Casimir bounds for Cu₇ as a gyroelongated triangular pyramid

All 7 sites are Cu²⁺ (s = 1/2). H = Σ J Sᵢ·Sⱼ over 15 bonds (model values, cm⁻¹):
J = 60 on 1–4, 1–5, 1–7, 2–6, 3–6
J = 40 on 1–2, 1–3, 2–3, 4–6, 5–6
J = 20 on 2–5, 2–7, 3–4, 3–7, 4–5
Bound E₀, the lowest of its 128 energies, by splitting H into solvable pieces.

Bounds are rounded outwards (lower ones down, upper ones up). Gaps, the slack and its shares come from the printed numbers.

If H is a sum of pieces, E₀ is at least the sum of their lowest eigenvalues. S(A) sums the spins on the sites A, so S(A)² = Σ s(s+1) + 2Σ Sᵢ·Sⱼ. Two such spins of sizes a and b, coupled to c (written a ⊗ b → c), have S(A)·S(B) = [c(c+1) − a(a+1) − b(b+1)]/2. Images are under (2 3)(4 5).

Minimizing each bond, E₀ ≥ −5×40×(1/2)×(1/2 + 1) − 5×60×(1/2)×(1/2 + 1) − 5×20×(1/2)×(1/2 + 1) = −450. That would need S₁·S(2,3,4,5,7) = −5×0.75 = −3.75, below its minimum −1.75.

A star is a site with some of its neighbours. A linear program shares the couplings among stars:
  20 S₁·S(2,3,4,5,7) ≥ −20×(1/2)×(5/2 + 1) = −35
  20 S₁·S(2,4,5,7) ≥ −20×(1/2)×(2 + 1) = −30; likewise S₁·S(3,4,5,7)
  20 S₂·S(3,5,6,7) ≥ −20×(1/2)×(2 + 1) = −30; likewise S₃·S(2,4,6,7)
  40 S₆·S(2,3,4,5) ≥ −40×(1/2)×(2 + 1) = −60
  20 S₄·S₅ ≥ −20×(1/2)×(1/2 + 1) = −15
Pairs in several pieces get their full J: 2×20 = 40 on 1–2, 2–3; 3×20 = 60 on 1–4, 1–7; 40 + 20 = 60 on 2–6 (and pairs equivalent by symmetry). So E₀ ≥ −35 − 2×30 − 2×30 − 60 − 15 = −230. No weights do better: ⟨Sᵢ·Sⱼ⟩ = −0.25 on 1–2, 1–3, 1–4, 1–5, 2–5, 2–7, 3–4, 3–7, 4–6, 5–6; −0.75 on 1–7, 4–5; −0.5 on 2–3, 2–6, 3–6 obeys all such inequalities at this energy. But it makes S(2,3,6)² = 2.25 + 2×(−3×0.5) = −0.75, below its minimum 0.75.

Adding triangles and tetrahedra:
  20 S₁·S(2,4,5,7) ≥ −20×(1/2)×(2 + 1) = −30; likewise S₁·S(3,4,5,7)
  20 S₆·S(2,3,4,5) ≥ −20×(1/2)×(2 + 1) = −30
  10 S(1,2,3,7)² ≥ 0
  10 S(1,4,5)² ≥ 10×(1/2)×(3/2) = 7.5
  10 S(2,3,6)² ≥ 10×(1/2)×(3/2) = 7.5
  10 S(2,5,6)² ≥ 10×(1/2)×(3/2) = 7.5; likewise S(3,4,6)²
Pairs in several pieces get their full J: 2×20 = 40 on 1–2, 2–3, 4–6; 3×20 = 60 on 1–4, 1–7, 2–6 (and pairs equivalent by symmetry). Subtract the squares' s(s+1) terms, 160×0.75 = 120. So E₀ ≥ −2×30 − 30 + 7.5 + 7.5 + 2×7.5 − 120 = −180. Bicliques such as S(1,6)·S(2,3,4,5) gain nothing.

S(A)², S(B)² and S(A)·S(B) commute, so mixed pieces are solvable too, bonded or not:
  27.2 S₁·S(2,3,4,5,7) + 3.9 S(2,3,4,5,7)² is least at 1/2 ⊗ 3/2 → 1: 27.2×(−1.25) + 3.9×3.75 = −19.375
  12.8 S₁·S(2,4,5,7) + 1.6 S(2,4,5,7)² is least at 1/2 ⊗ 2 → 3/2: 12.8×(−1.5) + 1.6×6 = −9.6 [2 images]
  −3 S(4,5)·S(2,3,7) + 0.7 S(4,5)² + 1.1 S(2,3,7)² is least at 1 ⊗ 1/2 → 3/2: −3×0.5 + 0.7×2 + 1.1×0.75 = 0.725
  40 S₆·S(2,3,4,5) + 5 S(2,3,4,5)² is least at 1/2 ⊗ 2 → 3/2: 40×(−1.5) + 5×6 = −30
  7.2 S₁·S(4,5,7) + 1.2 S(4,5,7)² is least at 1/2 ⊗ 3/2 → 1: 7.2×(−1.25) + 1.2×3.75 = −4.5
  10 S(2,3,6)² ≥ 10×(1/2)×(3/2) = 7.5
  −4 S₄·S(2,5) + S(2,5)² is least at 1/2 ⊗ 1 → 3/2: −4×0.5 + 2 = 0 [2 images]
  −13.6 S₄·S(2,7) + 3.4 S(2,7)² is least at 1/2 ⊗ 1 → 3/2: −13.6×0.5 + 3.4×2 = 0 [2 images]
  −0.4 S₂·S₄ ≥ −0.4×(1/2)×(1/2) = −0.1; likewise S₃·S₅
Pairs in several pieces get their full J: 27.2 + 12.8 = 40 on 1–2; 27.2 + 2×12.8 + 7.2 = 60 on 1–4, 1–7; 20 + 10 + 7.8 + 2.2 = 40 on 2–3; 10 + 7.8 + 3.2 − 0.4 − 3 − 4 − 13.6 = 0 on 2–4; 10 + 7.8 + 3.2 + 2 − 3 = 20 on 2–5; 40 + 20 = 60 on 2–6; 7.8 + 6.8 + 3.2 + 2.2 = 20 on 2–7; 10 + 7.8 + 2×3.2 + 2.4 + 1.4 − 2×4 = 20 on 4–5; 7.8 + 2×3.2 + 2.4 − 3 − 13.6 = 0 on 4–7 (and pairs equivalent by symmetry). Subtract the squares' s(s+1) terms, 108.2×0.75 = 81.15. So E₀ ≥ −19.375 − 2×9.6 + 0.725 − 30 − 4.5 + 7.5 − 2×0.1 − 81.15 = −146.2.

Any state's mean energy bounds E₀ from above. A collinear state with 2, 3, 4, 5, 7 down frustrates 2–3, 2–5, 2–7, 3–4, 3–7, 4–5 and gives −5×15 − 4×10 + 5×5 + 10 = −80. In a coupled state Sᵢ acts as gᵢS(A) (projection theorem), with g = 1 at first. Joining A to B adds the energy K times the product S(A)·S(B), where K = Σ J gᵢgⱼ over the bonds between them:
  Align S(4,5) to 1: g = 1/2, inner bonds 20×0.25 = 5.
  S₂ with S₃, 1/2 ⊗ 1/2 → 0: product (0 − 0.75 − 0.75)/2 = −0.75, K = 40, energy −30.
  S(4,5) with S₆, 1 ⊗ 1/2 → 1/2: product (0.75 − 2 − 0.75)/2 = −1, K = 2×40×(1/2) = 40, energy −40; g scales by (2 − 1)/0.75 = 4/3 and −1/3.
  S(4,5,6) with S₇, 1/2 ⊗ 1/2 → 1: product (2 − 0.75 − 0.75)/2 = 0.25, K = 0, energy 0; g scales by 1/2 and 1/2.
  S₁ with S(4,5,6,7), 1/2 ⊗ 1 → 1/2: product (0.75 − 0.75 − 2)/2 = −1, K = 2×60×(1/3) + 60×(1/2) = 70, energy −70.
So E₀ ≤ 5 − 30 − 40 − 70 = −135, with S = 1/2 carried by S(1,4,5,6,7).

method | certified E₀ | relative gap to −141.19
15 bonds | ≥ −450.00 | 219%
+ 115 stars | ≥ −230.00 | 63%
+ 12 triangles and tetrahedra | ≥ −180.00 | 27%
+ 39 bicliques | ≥ −180.00 | 27%
13 pieces as above | ≥ −146.20 | 3.5%
best mixed pieces found (<0.1 s) | ≥ −146.18 | 3.5%
SDP, ⟨O†O⟩ ≥ 0 for O linear in the spins (13 moments, <0.1 s) | ≥ −246.80 | 75%
SDP, O quadratic (70 moments, <0.1 s) | ≥ −142.42 | 0.87%
collinear | ≤ −80.00 | 43%
coupled | ≤ −135.00 | 4.4%
diagonalization (blocks ≤ 14, <0.1 s) | −141.20 to −141.19 | 0

Uncertified ⟨Sᵢ·Sⱼ⟩, averaged over images, in the ground state (coupled state in brackets): −0.041 (0.000) on 1–2, −0.349 (−0.333) on 1–4, −0.437 (−0.500) on 1–7, −0.624 (−0.750) on 2–3, −0.164 (0.000) on 2–5, −0.063 (0.000) on 2–6, 0.022 (0.000) on 2–7, 0.124 (0.250) on 4–5, −0.427 (−0.500) on 4–6. The last split's slack, −141.19 + 146.2 = 5.01, divides among its pieces by how far their means in that state (from unrounded correlations) exceed their minima:
piece | mean | minimum | share with images
12.8 S₁·S(2,4,5,7) + 1.6 S(2,4,5,7)² | −8.59 | −9.6 | 40%
−13.6 S₄·S(2,7) + 3.4 S(2,7)² | 0.51 | 0 | 20%
40 S₆·S(2,3,4,5) + 5 S(2,3,4,5)² | −29.21 | −30 | 16%
−3 S(4,5)·S(2,3,7) + 0.7 S(4,5)² + 1.1 S(2,3,7)² | 1.32 | 0.725 | 12%
27.2 S₁·S(2,3,4,5,7) + 3.9 S(2,3,4,5,7)² | −19.11 | −19.375 | 5%
7.2 S₁·S(4,5,7) + 1.2 S(4,5,7)² | −4.28 | −4.5 | 4%
−0.4 S₂·S₄ | −0.066 | −0.1 | 1%
−4 S₄·S(2,5) + S(2,5)² | 0.017 | 0 | 1%
10 S(2,3,6)² | 7.503 | 7.5 | <0.5%
Rounding makes the shares total 99%.

Diagonalization finds S = 1/2 for the ground state. It puts other total spins, led by 3/2, above −134.02, so at least 7.17 cm⁻¹ higher.